Weighted clusters for the SU(4) Heisenberg model on a four-coordinated hexagonal net, J = (0.5, 0.6, 1)

SU(4) spins, each with four colours, sit on an infinite four-coordinated hexagonal net. Its 3D cell has twelve sites (A1 to A12), and A9(0,0,1) is A9 shifted by (0,0,1) cells. Each cell's 24 bonds form three symmetry classes:
class 1, J₁ = 0.5: A1–A9(0,0,1), A2–A10, A3–A6, A4–A5, A7–A12, A8–A11 (making dimers)
class 2, J₂ = 0.6: A1–A2, A1–A11(0,0,1), A2–A3, A3–A4, A4–A12, A5–A6, A5–A7, A6–A10, A7–A8, A8–A9, A9–A10(0,0,−1), A11–A12 (making chains)
class 3, J₃ = 1: A1–A5(0,−1,0), A2–A7(1,0,0), A3–A8(1,1,0), A4–A9(0,1,0), A6–A11(1,1,1), A10–A12(1,0,1) (making dimers)
H = Σ J Pᵢⱼ counts each bond once. Pᵢⱼ swaps two sites' colours. Bound the ground-state energy per site, e.

Bounds are rounded outwards (lower ones down, upper ones up), and a tiny safety margin can shift even round values. Unless stated otherwise, gaps and percentages come from the printed numbers.

Let p₁, p₂, p₃ be the means of ⟨P⟩ over each class. Then e = 0.25 p₁ + 0.6 p₂ + 0.5 p₃. The contents of Young diagrams with at most four rows show p₂ ≥ −1 on a bond, p₃ ≥ −1 on a bond and p₁ + 2p₂ + p₃ ≥ −3 on a four-arm star (A1, A2, A5(0,−1,0), A9(0,0,1), A11(0,0,1)). Multiplying by 0.1, 0.25 and 0.25 and summing gives e ≥ −1.1000.

Any state bounds e from above. These repeat a unit along the given cell vectors, perhaps with commuting or disjoint gates on top, so that interval arithmetic can evaluate them on the infinite lattice.
optimized unit | repeated by | e ≤
twelve unentangled spins | (1,0,0) (0,1,0) (0,0,1) | 10⁻⁶
three 8-site clusters | (1,1,−1) (1,0,0) (0,1,1) | −0.5703
three 8-site clusters joined by twelve 2-site gates | (1,1,−1) (1,0,0) (0,1,1) | −0.6156

For Anderson's cluster bound, spread one cell's total couplings, 3 for p₁, 7.2 for p₂ and 6 for p₃, over the matching terms in a cluster, to make an operator W. Averaged over its symmetry copies, ⟨W⟩ = 12e in the ground state, so e ≥ λ/12 for its lowest eigenvalue λ. The weights can be tuned, and other terms added with weights that cancel over equivalent places, since neither changes that average. These are four of 28 clusters tried with tuned weights, each the best trade-off of bound and simplicity in its size range, except III, picked as a weaker contrast:
I, A1 with its four neighbours and one further site: A1, A9(0,0,1), A2, A11(0,0,1), A5(0,−1,0), A10
II, A1 with its four neighbours and three further sites: A1, A9(0,0,1), A2, A11(0,0,1), A5(0,−1,0), A10, A8(0,0,1), A6(−1,−1,0)
III, a class-1 bond with four of its six neighbours and two further sites: A1, A9(0,0,1), A10, A11(0,0,1), A2, A8(0,0,1), A6(−1,−1,0), A12(1,0,1)
IV, A1 with its four neighbours and five further sites: A1, A9(0,0,1), A2, A11(0,0,1), A5(0,−1,0), A10, A8(0,0,1), A6(−1,−1,0), A6(0,−1,0), A4(0,−1,0)

The table has certified lower bounds on e, with the number of free weights in brackets. The gap is from a row's best bound to the best trial state's energy, relative to 0.9531, that state's depth below the infinite-temperature energy 0.3375.
cluster | sites | bonds by class | equal weights | tuned weights | added pair terms | added three-site terms | gap | seconds
I | 6 | 2+3+1 | −1.0891 | −1.0741 (3) | −1.0710 (4) | −1.0710 (8) | 48% | 0.3
II | 8 | 3+4+2 | −1.0537 | −0.9540 (6) | −0.9127 (12) | −0.9002 (30) | 30% | 1
III | 8 | 3+4+2 | −1.0886 | −1.0822 (2) | none free | −1.0822 (4) | 49% | 0.4
IV | 10 | 4+5+2 | −1.0106 | −0.8995 (8) | −0.8699 (19) | not run | 27% | 8
On IV, tuned weights close 28% of the gap from −1.0106 and added pair terms 7.5%. The 6 sites of I beat the 8 of III by 0.0112.

Number the sites of IV from 1 to 10. Each row's terms share its weight evenly.
for | terms | equal weight | mean in a ground state of that W | tuned weight
p₁ | 1–2 | 0.75 | 0.106 | 1.9
p₁ | 3–6 | 0.75 | −0.743 | 0.1
p₁ | 4–7 | 0.75 | −0.469 | 0.6
p₁ | 5–10 | 0.75 | −0.674 | 0.4
p₂ | 1–3 | 1.44 | −0.595 | 1.6
p₂ | 1–4 | 1.44 | −0.277 | 3.6
p₂ | 2–6 | 1.44 | −0.965 | 0.3
p₂ | 2–7 | 1.44 | −0.881 | 0.5
p₂ | 5–9 | 1.44 | −0.927 | 1.2
p₃ | 1–5 | 3 | −0.865 | 4.2
p₃ | 4–8 | 3 | −0.982 | 1.8
Equal weights let p₂ be −0.965 on 2–6 but −0.277 on the equivalent 1–4. Tuning gives these two terms the weights 0.30 and 3.6, and both means become −0.668 in a mixture of the tuned W's lowest states. For the Young diagrams [3,3,2,2], [3,3,3,1], [4,2,2,2], [5,2,2,1], [4,3,2,1], W's lowest levels are −10.7957, −10.7940, −10.7866, −10.7373, −10.7272, and no other sector goes below the least of them. With these rounded weights, interval Cholesky factorization proves W ≥ −10.7957, so e ≥ −0.8997. The table's −0.8995 comes from a separate certificate, with the weights tuned to seven decimals.

That optimum still tells apart operators that the lattice makes equivalent. Added terms equalize the sets (a), (b) and (c) in turn, each the best of up to four tried, using six of the eleven further free weights.
set | added terms | mean just before its turn | weight
(a) | P on 1–10 | 0.198 | 0.41
(a) | P on 2–5 | −0.046 | −0.25
(a) | P on 7–8 | −0.362 | −0.16
(b) | P on 1–8 | −0.108 | 0.33
(b) | P on 1–9 | −0.041 | 0.58
(b) | P on 3–5 | −0.406 | −0.91
(c) | P on 1–7 | 0.238 | 0.32
(c) | P on 2–3 | −0.224 | −0.25
(c) | P on 9–10 | −0.215 | −0.07
The eleven earlier weights are now 1.96, 0.18, 0.62, 0.24, 3.55, 2.79, 0.13, 0.11, 0.62, 4.46, 1.54. With this rounding, W ≥ −10.4561, so e ≥ −0.8714, a gain of 0.0283. With unrounded weights, the three steps bring 43%, 31% and 26% of the gain. The table's −0.8699 comes from a separate certificate, with all 19 free weights tuned to seven decimals.

The best lower bound is the table's entry for IV with added pair terms, whose certificate isn't printed. So −0.8699 ≤ e ≤ −0.6156, which is 0.6156 to 0.8699 below the unentangled state's 0.
uncertified mean | optimum of cluster IV | best trial state | difference × coefficient in e
p₁ | −0.2496 | −0.0127 | 0.0592
p₂ | −0.6792 | −0.2653 | 0.2483
p₃ | −0.7999 | −0.9065 | −0.0533
The last column adds up to 0.2542, which differs from cluster IV's gap of 0.2543 owing to rounding.

Retuning cluster II, without added terms, at other values of J₂ gives these bounds, beside its uncertified means:
J₂ | e ≥ | p₁ | p₂ | p₃
0 | −0.7501 | −1.00 | 0.19 | −1.00
0.2 | −0.7596 | −0.91 | −0.19 | −0.99
0.4 | −0.8384 | −0.52 | −0.55 | −0.98
0.8 | −1.0947 | −0.13 | −0.81 | −0.83
1 | −1.2699 | −0.02 | −0.91 | −0.71
1.4 | −1.6450 | 0.04 | −0.96 | −0.63
Used as a trial state at another J₂, the original ground state has energy e + (p₂)(J₂ − 0.6), which can't be below that row's bound. Since e ≤ −0.6156, J₂ = 0 gives p₂ ≤ (−0.7501 + 0.6156)/(−0.6) ≤ 0.225.